The hyperfine ground state of an organic radical with 15 nuclei

A spin 1/2, S₁, has H = Σ A S₁·I (model values, MHz) with 3 × ¹H (I = 1/2, A = 60), 2 × ¹⁴N (I = 1, A = 40), 2 × ¹⁹F (I = 1/2, A = 15), 4 × ¹H (I = 1/2, A = −10) and 4 × ¹⁴N (I = 1, A = −50). Bound the lowest energy E₀.

Bounds are rounded outwards (lower ones down, upper ones up), term by term in the sums for δ. Errors come from the printed bounds.

E₀ is at least the sum of the minima of H's parts, and for spins a ≤ b a dot product lies between −a(b+1) and ab. Nucleus by nucleus, E₀ ≥ −3×60×(1/2)×(1/2 + 1) − 2×40×(1/2)×(1 + 1) − 2×15×(1/2)×(1/2 + 1) − 4×10×(1/2)×(1/2) − 4×50×(1/2)×1 = −347.5.

Call the groups' total spins S₂ to S₆. A star of bonds has no sign problem, so by Perron–Frobenius the ground state has each at its largest size, K = 3×1/2 = 3/2 for S₂, 2×1 = 2 for S₃, 2×1/2 = 1 for S₄, 4×1/2 = 2 for S₅ and 4×1 = 4 for S₆. Lieb–Mattis gives its total spin, S = |3/2 + 2 + 1 − 2 − 4 − 1/2| = 2. The collinear state gives E₀ ≤ −(1/2)×(60×3/2 + 40×2 + 15×1 + 10×2 + 50×4) = −202.5, and group by group E₀ ≥ −60×(1/2)×(3/2 + 1) − 40×(1/2)×(2 + 1) − 15×(1/2)×(1 + 1) − 10×(1/2)×2 − 50×(1/2)×4 = −260.

Slice the couplings into nested layers, each with one coupling to a sum of spins S(…):
  20 S₁·S₂ ≥ −20×(1/2)×(3/2 + 1) = −25
  25 S₁·S(2,3) ≥ −25×(1/2)×(7/2 + 1) = −56.25
  15 S₁·S(2,3,4) ≥ −15×(1/2)×(9/2 + 1) = −41.25
  −10 S₁·S₅ ≥ −10×(1/2)×2 = −10
  −50 S₁·S₆ ≥ −50×(1/2)×4 = −100
So E₀ ≥ −232.5.

The negative couplings give at least −110, and the positive ones can be treated better. For spin 1/2 and A > 0 the ground state has every group up and the central spin down, mixed with single flip-flops. Its energy is −ΣAK/2 − δ, where the secular equation reads δ = Σ A²K/(2ΣAK + 2δ − A). Here 2ΣAK = 370 and A²K = 60²×3/2 = 5400, 40²×2 = 3200, 15²×1 = 225. The right side falls with δ, so upper and lower bounds alternate, starting from half the largest A:
  δ ≤ 30 gives δ ≥ 5400/370 + 3200/390 + 225/415 ≥ 14.59 + 8.2 + 0.54 = 23.33
  δ ≥ 23.33 gives δ ≤ 5400/356.66 + 3200/376.66 + 225/401.66 ≤ 15.15 + 8.5 + 0.57 = 24.22
  δ ≤ 24.22 gives δ ≥ 5400/358.44 + 3200/378.44 + 225/403.44 ≥ 15.065 + 8.455 + 0.557 = 24.077
  δ ≥ 24.077 gives δ ≤ 5400/358.154 + 3200/378.154 + 225/403.154 ≤ 15.078 + 8.463 + 0.559 = 24.1
So E₀ ≥ −110 − (370/4 + 24.1) = −226.6.

From above, couple spins of sizes a and b to c (a ⊗ b → c), step by step. In a coupled state Sᵢ acts as gᵢS(X) (projection theorem), with g = 1 at first. Joining X to Y adds the energy G times the product S(X)·S(Y), where G = Σ A gᵢgⱼ over the bonds between them:
  Align S(1,5,6) to 13/2: g = 1/13 for spin 1/2, 4/13 for spin 2 and 8/13 for spin 4, inner bonds −10×1 − 50×2 = −110.
  Align S(2,3,4) to 9/2: g = 2/9 for spin 1, 1/3 for spin 3/2 and 4/9 for spin 2.
  S(1,5,6) with S(2,3,4), 13/2 ⊗ 9/2 → 2: product (6 − 48.75 − 24.75)/2 = −33.75, G = 60×(1/13)×(1/3) + 40×(1/13)×(4/9) + 15×(1/13)×(2/9) = 370/117, energy −2775/26.
So E₀ ≤ −110 − 2775/26 = −5635/26, with S = 2.

Diagonalizing 501 states certifies −221.99 ≤ E₀ ≤ −221.98 MHz. Measured from the upper end, and relative to the 19.48 that it gains below the collinear state, the errors are 644% for nuclei, 195% for groups, 54% for layers, 24% for δ and 27% for the coupled state. At total Sᶻ = 2, ⟨Sᶻ⟩ ≈ 0.308 for S₁, −0.932 for S₂, −1.263 for S₃, −0.651 for S₄, 1.740 for S₅ and 2.797 for S₆, which add up to it apart from rounding.